LiH₂⁴⁺ as a scalene triangle, lowest π state: a lower bound from the local energy of a combination of Slater functions

An electron moves around these fixed nuclei, with positions (x, y, z) in bohr:
  1: charge 3 at (−0.18, 0.02, 0)
  2: charge 1 at (2.11, 1.63, 0)
  3: charge 1 at (2.8, −2.07, 0)
E is the lowest level that is odd in z. In atomic units, without the constant repulsion between the nuclei, H = −∇²/2 + V, where V is the sum over the nuclei of −(charge)/(distance from the nucleus). The lowest such state is χ = z times a positive function, as it has no nodes beyond those that its symmetry forces. Since ∇²χ = 0, ∇²(χf) = χΔf, where Δf = ∇²f + 2∇χ·∇f/χ.
A variational calculation with many Gaussians gives E ≈ −1.7306 (computed). The task is to prove a lower bound without a basis set.

Terms that are alike share a coefficient, and are written as sums:
  Σ is over all the nuclei
  Σ_A is over nucleus 1
  Σ_B is over nucleus 2
  Σ_C is over nucleus 3
  Σ_K is over the pair (1, 2), 2.8 apart
  Σ_L is over the pair (1, 3), 3.6 apart
  Σ_M is over the pair (2, 3), 3.8 apart
Inside a sum, a is the electron's distance from the first nucleus and b from the second. So |∇a| = 1 and Δa = 4/a, and c = ∇a·∇b is the cosine of the angle between the directions to the two nuclei. Also r² = x² + y² + z².

For a positive function P, which may have cusps but no kink across a surface, the local energy of φ = χP is
  W = Hφ/φ = V − ΔP/(2P).
For any state ψ of this symmetry, integration by parts gives ⟨ψ|H − W|ψ⟩ = ∫|∇ψ − ψ∇φ/φ|²/2 ≥ 0, so E ≥ inf W (Barta's inequality). If P is a linear combination of fixed functions, W ≥ a given bound is one linear constraint on the coefficients for each point, so the best bound comes from linear programs, and needs no integrals. Only a few constraints are active. Adding a multiple of f to P changes W at the rate ((V − W)f − Δf/2)/P. The sum of these rates, weighted by the active constraints' Lagrange multipliers, is the rate at which the best bound starts to change, so it gives the coefficient's sign. The exception is an f that outgrows P far away, as a negative coefficient would then make P negative. Limits are for ε → 0⁺. Where W diverges, the constraint is that its leading coefficient is not negative, and the rates are those of that coefficient. The rates use the printed coefficients. Multipliers and optimized values are only computed. The multipliers add up to 1, apart from those where W diverges, and negligible ones are left out. “Proved” means that P > 0 and W ≥ the bound were verified for all configurations by interval arithmetic on boxes, with 1/r as a coordinate far away, and with each pole bounded through its coefficient. Proved bounds are rounded down, and the gaps and their percentages come from the bounds and E as printed.

Far away, W tends to −k²/2 if P falls off as exp(−kr), so the bound can only approach E if k ≤ √(−2E) ≈ 1.86. Start with equal orbitals on all the nuclei, P = Σ(exp(−1.6a)). At a nucleus, W has a pole with coefficient 3.2/P minus the charge. For one nucleus of each kind:
  nucleus 1: P ≈ 1.014, coefficient 0.156
  nucleus 2: P ≈ 1.014, coefficient 2.156
  nucleus 3: P ≈ 1.005, coefficient 2.184
No pole is negative, and E ≥ −2.33 is proved, which leaves a gap of 0.60 to the computed E. W is lowest at (1.1, 0.1, 0), 1.3 from nucleus 1, which is constraint (1).

Each new term comes from a scan of simple ones, with exponents and constants sized from the variational calculation. Every candidate in turn is added, with all the coefficients roughly optimized, and is set aside if that fails or makes them very large. One of the rest is picked by how close its bound comes to the computed E, with a penalty for a long formula. The other candidates shown are sampled afterwards, favouring those that gain, but leaving out any that beat it or nearly tie. Pairs of the candidates shown are tried too, though some may be skipped. A pair is kept only if it looks clearly better than those tried that include the term picked and have no tiny coefficient. The search also tries dropping a term that it added earlier. These tries are reported only when they are adopted.

Round 1. About 130 candidates are tried for a term βf, including these:
  f = Σ_A(exp(−1.6a)/(5 + a)), Δf = Σ_A((−6.4/(a(5 + a)) + 2.56/(5 + a) − 4/(a(5 + a)²) + 3.2/(5 + a)² + 2/(5 + a)³) exp(−1.6a)).
  f = x exp(−1.6√(5 + r²))/(5 + r²), Δf = (−11.2x/((5 + r²)√(5 + r²)) − 14x/(5 + r²)² + 2.56r²x/(5 + r²)² + 8r²x/((5 + r²)²√(5 + r²)) + 8r²x/(5 + r²)³) exp(−1.6√(5 + r²)).
  f = z² exp(−3√(5 + r²)), Δf = (6 + 9r²z²/(5 + r²) + 3r²z²/((5 + r²)√(5 + r²)) − 27z²/√(5 + r²)) exp(−3√(5 + r²)).
  f = Σ_M(b exp(−1.6a)), Δf = Σ_M((4/b − 6.4b/a + 2.56b − 3.2c) exp(−1.6a)). It outgrows P far away, so β ≥ 0.
  f = x exp(−1.6√(2 + r²))/(2 + r²), Δf = (−11.2x/((2 + r²)√(2 + r²)) − 14x/(2 + r²)² + 2.56r²x/(2 + r²)² + 8r²x/((2 + r²)²√(2 + r²)) + 8r²x/(2 + r²)³) exp(−1.6√(2 + r²)).
With all the coefficients optimized again:
  f | rate at (1) | best β | bound
  Σ_A(exp(−1.6a)/(5 + a)) | 0.027 | 20 | −2.25
  x exp(−1.6√(5 + r²))/(5 + r²) | 0.030 | 11 | −2.13
  z² exp(−3√(5 + r²)) | −0.0087 | −17 | −2.19
  Σ_M(b exp(−1.6a)) | −0.69 | no gain (meaning under about 1% of what is left to gain)
  x exp(−1.6√(2 + r²))/(2 + r²) | 0.26 | 2.5 | −2.03
Keep x exp(−1.6√(2 + r²))/(2 + r²), so that P = Σ(exp(−1.6a)) + βx exp(−1.6√(2 + r²))/(2 + r²).
With β = 2.6, E ≥ −2.04 is proved, which leaves a gap of 0.31.
At the optimum, the active constraint is:
  (1) (0, 1.3, 0), 1.3 from nucleus 1: multiplier 1

Round 2. About 130 candidates are tried for a term γf, including these:
  f = Σ_K((b² − a²) exp(−3b)), Δf = Σ_K((12a²/b − 24b − 9a² + 12ac + 9b²) exp(−3b)).
  f = Σ_L(exp(−0.8a − 0.8b)), Δf = Σ_L((−3.2/a − 3.2/b + 1.28(1 + c)) exp(−0.8a − 0.8b)).
  f = Σ_B(a exp(−3a)), Δf = Σ_B((4/a − 18 + 9a) exp(−3a)).
  f = Σ_M(exp(−0.32a − 1.28b)), Δf = Σ_M((−1.28/a − 5.12/b + 0.1024(17 + 8c)) exp(−0.32a − 1.28b)).
  f = Σ_M((a − b) exp(−1.6a)), Δf = Σ_M((4/a − 4/b − 9.6 + 6.4b/a + 2.56a − 2.56b + 3.2c) exp(−1.6a)).
With all the coefficients optimized again:
  f | rate at (1) | best γ | bound
  Σ_K((b² − a²) exp(−3b)) | 0.076 | 0.056 | −2.03
  Σ_L(exp(−0.8a − 0.8b)) | −0.030 | no gain
  Σ_B(a exp(−3a)) | −0.038 | −2.2 | −1.97
  Σ_M(exp(−0.32a − 1.28b)) | −0.014 | no gain
  Σ_M((a − b) exp(−1.6a)) | 0.41 | 0.21 | −1.94
Keep Σ_M((a − b) exp(−1.6a)), so that P = Σ(exp(−1.6a)) + βx exp(−1.6√(2 + r²))/(2 + r²) + γ Σ_M((a − b) exp(−1.6a)).
With γ = 0.2 and β = 2.1, E ≥ −1.95 is proved, which leaves a gap of 0.22.

Round 3. About 130 candidates are tried for a term δf, including these:
  f = Σ_A(a² exp(−1.6a)), Δf = Σ_A((10 − 12.8a + 2.56a²) exp(−1.6a)). It outgrows P far away, so δ ≥ 0.
  f = x exp(−1.6√(5 + r²))/(5 + r²).
  f = Σ_B(exp(−3a)), Δf = Σ_B((9 − 12/a) exp(−3a)).
  f = Σ_C(a² exp(−4a)), Δf = Σ_C((10 − 32a + 16a²) exp(−4a)).
  f = y exp(−3√(5 + r²)), Δf = (9r²y/(5 + r²) + 3r²y/((5 + r²)√(5 + r²)) − 21y/√(5 + r²)) exp(−3√(5 + r²)).
  f = z² exp(−1.6√(5 + r²))/(5 + r²), Δf = (6/(5 + r²) − 14.4z²/((5 + r²)√(5 + r²)) − 18z²/(5 + r²)² + 2.56r²z²/(5 + r²)² + 8r²z²/((5 + r²)²√(5 + r²)) + 8r²z²/(5 + r²)³) exp(−1.6√(5 + r²)).
With all the coefficients optimized again:
  f | best δ | bound
  Σ_A(a² exp(−1.6a)) | no gain
  x exp(−1.6√(5 + r²))/(5 + r²) | 1.9 | −1.937
  Σ_B(exp(−3a)) | no gain
  Σ_C(a² exp(−4a)) | −5.8 | −1.937
  y exp(−3√(5 + r²)) | no gain
  z² exp(−1.6√(5 + r²))/(5 + r²) | −1.1 | −1.907
Keep z² exp(−1.6√(5 + r²))/(5 + r²), so that P = Σ(exp(−1.6a)) + βx exp(−1.6√(2 + r²))/(2 + r²) + γ Σ_M((a − b) exp(−1.6a)) + δz² exp(−1.6√(5 + r²))/(5 + r²).
With δ = −1, γ = 0.2 and β = 2.2, E ≥ −1.913 is proved, which leaves a gap of 0.18.

Round 4. So far k = 1.6. Try other values in P = Σ(exp(−ka)) + βx exp(−k√(2 + r²))/(2 + r²) + γ Σ_M((a − b) exp(−ka)) + δz² exp(−k√(5 + r²))/(5 + r²), optimizing the coefficients for each:
  k = 1.3: no bound
  k = 1.4: no bound
  k = 1.6: −1.907
  k = 1.7: −1.963
  k = 1.8: −2.036
So k stays at 1.6.

Round 5. About 130 candidates are tried for a term ηf, including these:
  f = Σ_A(a exp(−4a)), Δf = Σ_A((4/a − 24 + 16a) exp(−4a)).
  f = Σ_C(exp(−1.6a)/(5 + a)), Δf = Σ_C((−6.4/(a(5 + a)) + 2.56/(5 + a) − 4/(a(5 + a)²) + 3.2/(5 + a)² + 2/(5 + a)³) exp(−1.6a)).
  f = x² exp(−3√(5 + r²)), Δf = (2 + 9r²x²/(5 + r²) + 3r²x²/((5 + r²)√(5 + r²)) − 27x²/√(5 + r²)) exp(−3√(5 + r²)).
  f = Σ_M(exp(−1.28a − 0.32b)), Δf = Σ_M((−5.12/a − 1.28/b + 0.1024(17 + 8c)) exp(−1.28a − 0.32b)).
  f = Σ_A(exp(−1.6a)), Δf = Σ_A((2.56 − 6.4/a) exp(−1.6a)).
  f = Σ_M((b − a) exp(−1.6b)), Δf = Σ_M((−4/a + 4/b − 9.6 + 6.4a/b − 2.56a + 2.56b + 3.2c) exp(−1.6b)).
  f = Σ_L(exp(−0.32a − 1.28b)), Δf = Σ_L((−1.28/a − 5.12/b + 0.1024(17 + 8c)) exp(−0.32a − 1.28b)).
With all the coefficients optimized again:
  f | best η | bound
  Σ_A(a exp(−4a)) | −0.36 | −1.901
  Σ_C(exp(−1.6a)/(5 + a)) | −4.2 | −1.885
  x² exp(−3√(5 + r²)) | 3.4 | −1.899
  Σ_M(exp(−1.28a − 0.32b)) | no gain
  Σ_A(exp(−1.6a)) | 2.1 | −1.869
  Σ_M((b − a) exp(−1.6b)) | 0.11 | −1.893
  Σ_L(exp(−0.32a − 1.28b)) | 0.19 | −1.897
Keep Σ_A(exp(−1.6a)), so that P = Σ(exp(−1.6a)) + βx exp(−1.6√(2 + r²))/(2 + r²) + γ Σ_M((a − b) exp(−1.6a)) + δz² exp(−1.6√(5 + r²))/(5 + r²) + η Σ_A(exp(−1.6a)).
With η = 2, δ = −2.8, γ = 0.17 and β = 6.3, E ≥ −1.872 is proved, which leaves a gap of 0.14.

In all, P = Σ(exp(−1.6a)) + 6.3x exp(−1.6√(2 + r²))/(2 + r²) + 0.17 Σ_M((a − b) exp(−1.6a)) − 2.8z² exp(−1.6√(5 + r²))/(5 + r²) + 2 Σ_A(exp(−1.6a))
gives E ≥ −1.872. The gap is 8.2% of the binding energy, −E.